Stability against breakup of charges (−1, −1, −2, +4) of masses (5, 5, 5, 1) in a plane

Four point charges move in a continuous plane, with H = Σ pᵢ²/2mᵢ + Σᵢ<ⱼ qᵢqⱼ/rᵢⱼ and ħ = 1. Particles 1 to 4 have charges −1, −1, −2, +4 and masses 5, 5, 5, 1. E is the bottom of the spectrum, at zero total momentum, with identical particles symmetric in space. Labels such as 14 name groups of particles. Is there a bound state, and by how much?

All bounds are rounded outwards (lower ones down, upper ones up). Percentages come from the printed numbers and, except the first trial function's, are rounded down.

By the HVZ theorem the continuum starts at the lowest breakup into two fragments. A trial energy proves binding only against lower bounds on those. A fragment with no attraction counts as 0, and a pair with attraction −g/r and ν = 1/mᵢ + 1/mⱼ has −2g²/ν. Triples are bounded below by a verified local energy (Barta) or by their pairs. Upper bounds come from Gaussians or from their own breakups. Rounded outwards:
14, 24: g = 4, ν = 1.2, energy [−26.667, −26.666]
34: g = 8, ν = 1.2, energy [−106.667, −106.666]
124: [−52.801, −52.608], at least 97% below its pair 14
134, 234: [−123.916, −123.223], at least 15% below its pair 34

The breakups, up to symmetry, are:
fragments | their charges | energy
134 + 2 | +1, −1 | [−123.916, −123.223]
12 + 34 | −2, +2 | [−106.667, −106.666]
124 + 3 | +2, −2 | [−52.801, −52.608]
13 + 24 | −3, +3 | [−26.667, −26.666]
123 + 4 | −4, +4 | 0
The lowest is 134 + 2. If the lowest breakup has oppositely charged fragments, their 1/r tail binds them. Here every breakup is of that type. So the system is bound whatever a trial function gives.

A first trial function is exp(−Σ aᵢⱼrᵢⱼ²), with a₁₄ = a₂₄ = 3.5, a₃₄ = 69 and the rest zero. Its kinetic energy is Σaν ≈ (2 × 3.5 × 1.2 + 69 × 1.2) ≈ 91.2. Each ⟨1/r⟩ is √(2π/Ω), where Ω is the pair's resistance in a network of conductances aᵢⱼ: Ω₁₂ = 0.5714, Ω₁₃ = Ω₂₃ = 0.3002, Ω₁₄ = Ω₂₄ = 0.2857, Ω₃₄ = 0.01449. The potential energy is 3.316 + 4 × 4.575 − 8 × 4.690 − 8 × 20.82 ≈ −182.5. The total, about −91.3, is 26% short of −123.916.

Sums of such Gaussians, symmetrized and with every aᵢⱼ locally optimized as a random search adds terms, under a growing cap on their widths, give in ball arithmetic the upper bounds U. Margins are relative, and rounded down.
Gaussians | U | margin below −123.916 | below −123.223 (no proof) | seconds
1 | −102.6 | −17.3% | −16.8% | 0.03
3 | −124.2 | 0.229% | 0.792% | 0.1
8 | −130.9 | 5.63% | 6.23% | 0.3
20 | −131.848 | 6.40% | 6.99% | 1.1
60 | −132.033 | 6.55% | 7.14% | 2.9
200 | −132.046 | 6.56% | 7.16% | 11

U first passes −123.916 with three Gaussians. The system is bound, by at least 8.13. A separate splitting of H into triples gives E ≥ −138.42, so the binding energy is at most 15.2.

In the last trial state (⟨1/r⟩ is rounded so as to raise the energy, and ⟨r⟩ is uncertified):
pairs | qᵢqⱼ | ⟨1/r⟩ | ⟨r⟩ | ⟨r⟩ of the pair alone
12 | +1 | 7.8613 | 0.199 | –
13, 23 | +2 | 10.779 | 0.152 | –
14, 24 | −4 | 12.643 | 0.152 | 0.150
34 | −8 | 26.740 | 0.0741 | 0.0750